When does a Dirac level dive? Critical couplings of the softened Coulomb field 1/√(r² + 0.0004) in two dimensions

In the continuum in two dimensions (ħ = c = 1, unit mass), the radial Dirac equations are G′ + κG/r = (1 + E − V)F and F′ − κF/r = (1 − E + V)G. Here V = −ζf, with f = 1/√(r² + 0.0004). For κ = −1/2, 1/2 and −3/2, bound the ζ at which the lowest level reaches the lower continuum, E = −1. Errors are relative to that ζ.

Bounds are rounded outwards (lower ones down, upper ones up). Errors come from the printed numbers.

At E = −1, eliminating F leaves the form ∫[(G′ + κG/r)²/(ζf) + (2 − ζf)G²] dr, which is positive until the level dives. Completing the square with any y(r) gives ζ ≥ inf L, where L = (2 + y′ − 2κy/r)/((1 + y²)f). Setting the form to zero for a trial G, with averages in G², gives ζ ≤ (1 + √(1 + PK))/P, with P = ⟨f⟩ and K = ⟨(G′/G + κ/r)²/f⟩. From a simple start, and with coefficients from convex optimization, each step adds the term that does best and can be rounded and proved in interval arithmetic, with near ties going to the shorter formula. A few of the others, picked by rank, are compared with it, using unrounded and uncertified optima. The tables give L at a few radii, the lower bound's error, and the time to round and prove it. Errors are measured from the middle of a validated node count's interval.

Take κ = −1/2.
1. With y = 0.9, L = (2 + 0.9/r)/(1.81f) ≥ 0.593, tightest at r ≈ 0.056.
2. Adding ln(1 + 100r) removes 86% of the error. That gain would be 97% as large with 1/(0.1 + r) and 51% with r/√(0.25 + r²). The constant drops out. With y = 0.39 ln(1 + 100r), y′ + y/r = 0.39 ln(1 + 100r)/r + 39/(1 + 100r) and L ≥ 0.81, tightest at r ≈ 0.089.
3. Adding r/√(0.0001 + r²) removes 64% of the error. That gain would be 91% as large with r/(0.01 + r) and 18% with r/(0.000025 + r²). With y = 0.44 ln(1 + 100r) − 0.143r/√(0.0001 + r²), y′ + y/r = 0.44 ln(1 + 100r)/r + 44/(1 + 100r) − 28.6(1 + 5000r²)/(1 + 10000r²)^(3/2) and L ≥ 0.832, tightest at r ≈ 0.021 and 0.22.
4. Adding r e^(−5r) removes 72% of the error. That gain would be 88% as large with r/(0.04 + r²) and 1.8% with r/(0.5 + r). With y = 0.488 ln(1 + 100r) − 0.174r/√(0.0001 + r²) − 1.27r e^(−5r), y′ + y/r = 0.488 ln(1 + 100r)/r + 48.8/(1 + 100r) − 34.8(1 + 5000r²)/(1 + 10000r²)^(3/2) + 1.27(5r − 2)e^(−5r) and L ≥ 0.841, tightest at r ≈ 0.025, 0.13 and 0.53.
A node count gives 0.84454 < ζ < 0.84455.
step | L(0.006) | L(0.028) | L(0.091) | L(0.29) | L(1) | error | time
1 | 1.754 | 0.649 | 0.612 | 0.820 | 1.603 | 30% | 10 ms
2 | 1.150 | 0.835 | 0.810 | 0.829 | 0.988 | 4.1% | 40 ms
3 | 0.876 | 0.834 | 0.842 | 0.835 | 0.948 | 1.5% | 80 ms
4 | 0.8702 | 0.8411 | 0.8417 | 0.8436 | 0.8684 | 0.42% | 0.2 s
G = √r e^(−6.7r) has P ≈ 10.8129 and K = ⟨6.7²/f⟩ ≈ 6.80380, so ζ ≤ 0.892 (5.6%). G = √r e^(−4.1√r) has P ≈ 8.36618 and K = ⟨(2.05/√r)²/f⟩ ≈ 4.51382, so ζ ≤ 0.864 (2.3%).

Take κ = 1/2.
1. With y = −0.9, L = (2 + 0.9/r)/(1.81f) ≥ 0.59, tightest at r ≈ 0.056.
2. Adding 1/√r removes 82% of the error. That gain would be 88% as large with r/(0.02 + r). With y = 0.5 − 0.334/√r, y′ − y/r = −0.5/r + 0.501/r^(3/2) and L ≥ 0.966, tightest at r ≈ 0.026 and 0.20.
3. Adding r/(0.02 + r) removes 65% of the error. That gain would be 92% as large with e^(−20r). With y = 8 − 0.95/√r − 6.622r/(0.02 + r), y′ − y/r = −8/r + 1.425/r^(3/2) + 16555r/(1 + 50r)² and L ≥ 1.018, tightest at r ≈ 0.046 and 0.34.
A node count gives 1.0463 < ζ < 1.0464.
step | L(0.005) | L(0.022) | L(0.067) | L(0.22) | L(0.9) | error | time
1 | 2.07 | 0.70 | 0.60 | 0.74 | 1.49 | 44% | 10 ms
2 | 1.444 | 0.970 | 1.008 | 0.969 | 1.789 | 7.7% | 40 ms
3 | 1.097 | 1.039 | 1.027 | 1.037 | 1.290 | 2.7% | 0.1 s
G = r^(3/2) e^(−13r) has P ≈ 8.31167 and K = ⟨(2/r − 13)²/f⟩ ≈ 9.66303, so ζ ≤ 1.21 (16%). G = r² e^(−12r^(1/3)) has P ≈ 6.01391 and K = ⟨(2.5/r − 4/r^(2/3))²/f⟩ ≈ 4.60028, so ζ ≤ 1.057 (1.0%).

Take κ = −3/2.
1. With y = 0.9, L = (2 + 2.7/r)/(1.81f) ≥ 1.62, tightest at r ≈ 0.081.
2. Adding ln(1 + 100r) removes 94% of the error. That gain would be 93% as large with r/(0.1 + r). With y = 0.04 + 0.3666 ln(1 + 100r), y′ + 3y/r = 0.12/r + 1.0998 ln(1 + 100r)/r + 36.66/(1 + 100r) and L ≥ 1.809, tightest at r ≈ 0.047 and 0.32.
3. Adding r e^(−20r) removes 44% of the error. That gain would be 91% as large with r/√(0.0025 + r²). The constant drops out. With y = 0.3764 ln(1 + 100r) + 1.2r e^(−20r), y′ + 3y/r = 1.1292 ln(1 + 100r)/r + 37.64/(1 + 100r) + (4.8 − 24r)e^(−20r) and L ≥ 1.8147, tightest at r ≈ 0.062.
A node count gives 1.82205 < ζ < 1.82206.
step | L(0.02) | L(0.048) | L(0.11) | L(0.27) | L(0.8) | error | time
1 | 2.14 | 1.67 | 1.64 | 1.79 | 2.38 | 11% | 10 ms
2 | 1.907 | 1.809 | 1.819 | 1.810 | 1.857 | 0.72% | 60 ms
3 | 1.8975 | 1.8157 | 1.8151 | 1.8148 | 1.8566 | 0.40% | 0.1 s
G = r^(3/2) e^(−15r) has P ≈ 9.48737 and K = ⟨15²/f⟩ ≈ 30.4373, so ζ ≤ 1.900 (4.3%). G = r² e^(−13r^(1/3)) has P ≈ 7.48994 and K = ⟨(0.5/r − 13/(3r^(2/3)))²/f⟩ ≈ 21.3398, so ζ ≤ 1.8268 (0.26%).

The local and trial bounds alone prove that κ = −1/2 dives before κ = 1/2, and prove that κ = 1/2 dives before κ = −3/2.